Building a superpotential for a hollow exponential well, one function at a time

In the continuum in three dimensions, H = −∇² + V(r) (ħ = 1, mass ½), with V(r) = −100r e^(−r). Bound the lowest level E with ℓ = 0 and with ℓ = 1 by factorizing H. Errors are relative to the binding energy.

Bounds are rounded outwards (lower ones down, upper ones up). Errors come from the printed numbers, unless stated otherwise.

For ℓ = 0 and any φ(r), let A = d/dr − 1/r + φ. On reduced radial functions H = A†A + L, where L = V + φ′ + 2φ/r − φ², so E ≥ inf L (Barta), as A†A ≥ 0. If the solution of Au = 0 has a finite norm and energy, it gives the upper bound ⟨L⟩. Maximizing inf L is a convex problem. Of 27 candidate terms, each step adds the one that does best and can be rounded and proved in interval arithmetic, with near ties going to the shorter formula. A few of the others, picked by rank, are compared with it, using unrounded and uncertified optima. The tables give each step's bounds, L at a few radii, and the time to round and prove the lower bound. Errors are measured from the middle of the node count's interval.

1. Alone, r/√(25 + r²) leaves an error of 7.4%. Using r/(25 + r²) instead would make it about the same, and using r e^(−0.04r²) instead would make it about the same. With φ = 5r/√(25 + r²), L = 15/√(25 + r²) − 25r²/(25 + r²) − 5r²/(25 + r²)^(3/2) − 100r e^(−r) ≥ −35, tightest at r ≈ 1.1. Here u = r exp(−5√(25 + r²)).
2. Adding r e^(−2r) removes 25% of the error. That gain would be 90% as large with r e^(−4r²), under 1% with 1/√r and under 1% with a constant. With φ = 5.8r/√(25 + r²) − 4r e^(−2r), L = 17.4/√(25 + r²) − 33.64r²/(25 + r²) − 5.8r²/(25 + r²)^(3/2) − 100r e^(−r) − 12e^(−2r) + 8r e^(−2r) + 46.4r²e^(−2r)/√(25 + r²) − 16r²e^(−4r) ≥ −34.4, tightest at r ≈ 1.0. Here u = r exp(−5.8√(25 + r²) − e^(−2r) − 2r e^(−2r)).
3. Adding r e^(−0.2r) removes 96% of the error. That gain would be 99% as large with r/(25 + r²), 92% with 1/(5 + r) and under 1% with 1/r. With φ = 2r/√(25 + r²) − 11r e^(−2r) + 2.157r e^(−0.2r), φ′ = 50/(25 + r²)^(3/2) + (22r − 11)e^(−2r) + 0.4314(5 − r)e^(−0.2r) and L ≥ −32.664, tightest at r ≈ 0.76 and 1.5.
4. Adding r/√(0.04 + r²) removes 65% of the error. That gain would be 73% as large with r e^(−4r²). With φ = 0.5r/√(25 + r²) − 7.2r e^(−2r) + 3.48r e^(−0.2r) − 1.341r/√(0.04 + r²), φ′ = 12.5/(25 + r²)^(3/2) + 7.2(2r − 1)e^(−2r) + 0.696(5 − r)e^(−0.2r) − 6.705/(1 + 25r²)^(3/2) and L ≥ −32.615, tightest at r ≈ 0.84 and 1.5.
5. Adding e^(−5r) removes 79% of the error. That gain would be 84% as large with r e^(−4r²). With φ = −2.7r/√(25 + r²) − 3r e^(−2r) + 5.46r e^(−0.2r) − 2.9487r/√(0.04 + r²) + 1.41e^(−5r), φ′ = −67.5/(25 + r²)^(3/2) + (6r − 3)e^(−2r) + 1.092(5 − r)e^(−0.2r) − 14.7435/(1 + 25r²)^(3/2) − 7.05e^(−5r) and L ≥ −32.5945, tightest at r ≈ 0.88 and 1.9.

A validated node count gives −32.58903 < E < −32.58902.
step | lower | error | upper | error | L(0.3) | L(0.76) | L(1.1) | L(1.5) | L(2) | time
1 | −35 | 7.4% | −31.71 | 2.7% | −19.3 | −33.2 | −34.9 | −32.7 | −27.9 | 20 ms
2 | −34.4 | 5.6% | −32.07 | 1.6% | −24.1 | −33.5 | −34.2 | −32.1 | −27.9 | 40 ms
3 | −32.664 | 0.23% | −32.5865 | 0.0077% | −30.71 | −32.663 | −32.611 | −32.660 | −32.487 | 70 ms
4 | −32.615 | 0.080% | u ∉ L² | – | −32.016 | −32.610 | −32.604 | −32.613 | −32.528 | 0.1 s
5 | −32.5945 | 0.017% | u ∉ L² | – | −32.5892 | −32.5935 | −32.5938 | −32.5940 | −32.5942 | 0.2 s

Refitting without one term multiplies the final unrounded error by 3.1 (r/√(25 + r²)), 29 (r e^(−2r)), 33 (r e^(−0.2r)), 14 (r/√(0.04 + r²)) and 4.9 (e^(−5r)). At step 5 the dual optimum (uncertified), the lowest-energy distribution that these terms can't rule out, puts probabilities 0.03, 0.58 and 0.39 at r ≈ 0.320, 0.886 and 1.55. Its ⟨r⟩ ≈ 1.13 and ⟨V⟩ ≈ −34.7 compare with the true 1.13 and −34.7.

For ℓ = 1, L = V + φ′ + 4φ/r − φ².

1. Alone, r/(25 + r²) leaves an error of 4.9%. Using r e^(−0.04r²) instead would make it about the same, and using r e^(−0.2r) instead would make it 1.1 times as large. With φ = 43r/(25 + r²), L = 215/(25 + r²) − 100r e^(−r) − 1935r²/(25 + r²)² ≥ −32.1, tightest at r ≈ 1.2. Here u = r² (25 + r²)^(−43/2).
2. Adding r e^(−r²) removes 86% of the error. That gain would be 84% as large with r/√(0.04 + r²). With φ = 51.5r/(25 + r²) − 2.04r e^(−r²), L = 257.5/(25 + r²) − 100r e^(−r) − 2755.25r²/(25 + r²)² − 10.2e^(−r²) + 4.08r²e^(−r²) + 210.12r²e^(−r²)/(25 + r²) − 4.1616r²e^(−2r²) ≥ −30.81, tightest at r ≈ 0.98 and 1.7. Here u = r² (25 + r²)^(−25.75) exp(−1.02e^(−r²)).
3. Adding r/(0.04 + r²) removes 33% of the error. That gain would be 94% as large with r e^(−5r). With φ = 53r/(25 + r²) − 1.7r e^(−r²) − 0.232r/(0.04 + r²), L = −1.16/(0.04 + r²) + 265/(25 + r²) − 100r e^(−r) + 0.410176r²/(0.04 + r²)² + 24.592r²/((0.04 + r²)(25 + r²)) − 2915r²/(25 + r²)² − 8.5e^(−r²) + 3.4r²e^(−r²) − 0.7888r²e^(−r²)/(0.04 + r²) + 180.2r²e^(−r²)/(25 + r²) − 2.89r²e^(−2r²) ≥ −30.74, tightest at r ≈ 0.99 and 1.7.

A validated node count gives −30.59718 < E < −30.59717.
step | lower | error | upper | error | L(0.5) | L(0.89) | L(1.2) | L(1.6) | L(2) | time
1 | −32.1 | 4.9% | −30.28 | 1.0% | −22.6 | −30.5 | −32.0 | −31.0 | −28.9 | 10 ms
2 | −30.81 | 0.70% | −30.574 | 0.076% | −27.37 | −30.75 | −30.73 | −30.78 | −30.66 | 40 ms
3 | −30.74 | 0.47% | −30.5896 | 0.025% | −28.45 | −30.70 | −30.68 | −30.72 | −30.61 | 80 ms

At step 3 the dual optimum (uncertified), the lowest-energy distribution that these terms can't rule out, puts probabilities 0.003, 0.640 and 0.357 at r ≈ 0.0501, 0.984 and 1.70. Its ⟨r⟩ ≈ 1.24 and ⟨V⟩ ≈ −34.6 compare with the true 1.24 and −34.5.

These factorizations alone put the excitation energy between 1.84 and 2.01.